He⁺ in a hard sphere with a rhombic field and a magnetic field

In atomic units and without spin, H = ½(p + A)² − 2/r + 0.5(x² − y²), with A = 2(−y, x, 0), in the continuum ball r < 2, with ψ = 0 at its wall. Enclose E, the lowest level with L_z ≡ 0 mod 2 and odd parity in z. Levels are counted within that sector.

Bounds are rounded outwards (lower ones and floors down, upper ones up). Gaps come from the printed numbers.

Split off U = 0.5(x² − y²) + 2(x² + y²), which is at least −2 in the ball. The rest, including 2L_z, separates, and local energies bound its first levels:
level | orbital (m) | at least | with U = −2
1 | 4f (−2) | 0.572 | −1.428
2 | 2p (0) | 0.574 | −1.426
3 | 6h (−4) | 1.547 | −0.453
4 | 8k (−6) | 3.665 | 1.665
5 | 4f (0) | 4.572 | 2.572
6 | 3p (0) | 5.046 | 3.046
7 | 6h (−2) | 5.547 | 3.547

Try f = r(2 − r)Y(1, 0), where Y(ℓ, m) are normalized spherical harmonics with Condon–Shortley signs.
  (x² − y²)Y(1, 0) = r²[(√70/35)Y(3, 2) + (√70/35)Y(3, −2)], and ⟨r²⟩ = 5/3.
  (x² + y²)Y(1, 0) = r²[(2/5)Y(1, 0) − (2√21/35)Y(3, 0)], and ⟨r²⟩ = 5/3.
With ⟨½p²⟩ = 21/8 and ⟨1/r⟩ = 7/8, E ≤ 2.625 − 1.75 + 4/3 ≤ 2.209, and the variance is 5.823. Temple's bound E ≥ ⟨H⟩ − variance/(ρ − ⟨H⟩) needs a floor ρ under level 2 but above ⟨H⟩, and −1.426 is too low.

To raise it, replace U by sU − 2(1 − s), so that every level rises with s. A floor ρ for one level then stays valid at larger s. There, each negative root of (H − ρ)v = μ(H − ρ)²v in a basis gives a floor ρ + 1/μ for one of the levels below (Lehmann). With 280 polynomials, and each s chosen beforehand from their Ritz values:
s | floor used | new floors, from level 1 | seconds, given the matrices
0.1 | 3.547 for level 7 | −1.127, −0.978, 0.084, 2.259, 2.944, 3.367 | 0.03
0.2 | 3.367 for level 6 | −0.831, −0.535, 0.616, 2.851, 3.288 | 0.03
0.25 | 3.288 for level 5 | −0.685, −0.316, 0.881, 3.146 | 0.02
0.65 | 3.146 for level 4 | 0.459, 1.386, 2.961 | 0.03
1 | 2.961 for level 3 | 1.427, 2.815 | 0.03
With ρ = 2.815 as the floor for level 2, the single function f gives about 2.2083 − 5.823/0.6067, so E ≥ −7.4. Three orthogonal functions, each normalized, do better:
function | row of H | row of H² | coefficient
r(2 − r)Y(1, 0) | 2.2083, 1.8784, −0.9648 | 10.700, 25.652, −11.379 | 15
r(2 − r)(r − 5/4)Y(1, 0) | 1.8784, 7.1905, −0.7474 | 25.652, 97.612, −17.284 | −4
r³(2 − r)Y(3, 0) | −0.9648, −0.7474, 7.7564 | −11.379, −17.284, 93.230 | 1
That mixture has ⟨H⟩ ≈ 371.2991/242 ≈ 1.5343, ⟨H²⟩ ≈ 781.184/242 ≈ 3.228 and variance 0.874, so 0.85 ≤ E ≤ 1.54.

Lehmann's lower bound is Temple's for the best mixture. Here it and Ritz's upper bound use polynomials in r, x, y and z that vanish at the wall, and Δ ≈ 1.39 is the distance to level 2.
degree | functions | Lehmann from 2.815 | Ritz | gap/Δ | seconds, given the matrices
2 | 1 | −7.4 | 2.3 | 7.0 | 0.005
3 | 2 | 0.68 | 1.58 | 0.65 | 0.004
4 | 6 | 1.22 | 1.47 | 0.18 | 0.004
5 | 10 | 1.392 | 1.433 | 0.029 | 0.004
6 | 19 | 1.4187 | 1.4287 | 0.0072 | 0.004
8 | 44 | 1.42729 | 1.42748 | 1.4e-4 | 0.004
10 | 85 | 1.4274518 | 1.4274545 | 1.9e-6 | 0.009
12 | 146 | 1.427454261 | 1.427454301 | 2.9e-8 | 0.02
The first floor, −1.426, is below E itself.

The best function has ⟨x² − y²⟩ ≈ −0.0563 (f has 0) and ⟨x² + y²⟩ ≈ 0.378 (f has 0.667), and its largest weights are 0.9716 on Y(1, 0), 0.0194 on Y(3, 0), 0.0083 on Y(3, −2), 1.9e-4 on Y(5, −2) and 1.9e-4 on Y(5, 0) (uncertified).

Scaling the applied fields:
factor | steps in s | level 2's floor before | after | lower | upper
0.1 | 0 | 3.972 | 3.972 | 0.58430 | 0.58431
0.3 | 1 | 2.772 | 3.589 | 0.66433 | 0.66434
0.7 | 2 | 0.372 | 2.923 | 1.02865 | 1.02866
1 | 5 | −1.426 | 2.815 | 1.42745 | 1.42746
At factor 1.3 no bound was found.